Pair binding on a seven-site cluster with 14 bonds in the repulsive Hubbard model, over a range of U

The seven sites have one orbital each, and the 14 bonds are 1–2–3–4–5–6, 1–4, 1–6, 1–7, 2–5, 2–7, 3–6, 3–7, 4–6 and 5–7. The Hamiltonian is H = −t Σ hᵢⱼ + U Σ nᵢ↑nᵢ↓, where hᵢⱼ = Σσ (c†ᵢσ cⱼσ + h.c.) hops along a bond. Here t = 1, so energies are in units of t.

E(N) is the lowest energy of this finite model with N electrons, and Δ = E(12) + E(10) − 2E(11) is negative when a pair binds. What is its sign throughout 6 ≤ U ≤ 16?

Lower bounds are rounded down, and intervals where Δ's sign is proved are rounded inwards. Percentages come from the printed intervals.

The one-electron levels are −4, −1, 0 (twice), 1 (twice) and 3, so 11 free electrons leave an open shell, with three in the two orbitals at 1. Values on a grid prove nothing in between, but each E is a minimum of functions linear in U, and so is concave. It therefore lies above the chord through any two lower bounds, between their points, and below the straight line ⟨H(U)⟩ of any one trial state, whose slope is that state's number of doubly occupied sites. The lower bounds below come from verified Cholesky factorizations (the numbers of multiplets are 441 for N = 10, 147 for N = 11 and 49 for N = 12; 0.1 s in all), and the lines from the lowest state at each point, rounded upwards.

U | E(10) ≥ | line above E(10) | E(11) ≥ | line above E(11) | E(12) ≥ | line above E(12)
6 | 11.1046 | −7.4201 + 3.0875U | 17.8156 | −6.5764 + 4.0654U | 24.4892 | −5.7578 + 5.0412U
8 | 17.2521 | −7.2444 + 3.0621U | 25.9255 | −6.4437 + 4.0462U | 34.5594 | −5.6794 + 5.0299U
12 | 29.4399 | −6.9852 + 3.0355U | 42.0647 | −6.2489 + 4.0262U | 54.6512 | −5.5599 + 5.0176U
16 | 41.5535 | −6.8099 + 3.0228U | 58.1482 | −6.1183 + 4.0167U | 74.7081 | −5.4761 + 5.0116U

The lines above the mean of E(10) and E(12) from U = 12 and 16 meet at U ≈ 13.85561, at a height of 49.5178. The rival chord, under E(11), is at 49.5259 there and clears both ends too, so Δ < 0 on that whole interval. Between U = 12 and 8, the chord under E(11) minus the line −6.27255 + 4.02655U above the mean of E(10) and E(12) goes from 0.01865 to −0.01435, which gives Δ < 0 from 12 down to 9.740. The points were chosen one at a time, each near the middle of a long stretch that was still open. Using every interval's chords and the lines from its two ends, they decide this much:

point added | proved | share of the range left open
6 and 16 | Δ < 0 on (6, 6.59) and (15.01, 16) | 84%
12 | Δ < 0 on (6, 6.8) and (10.76, 16) | 40%
8 | Δ < 0 on (6, 9.732) and (9.74, 16) | 0.080%

Repulsion alone thus binds a pair here: at U = 8, two copies of the cluster gain at least 0.0388 (in units of t) by holding 10 and 12 electrons instead of 11 each.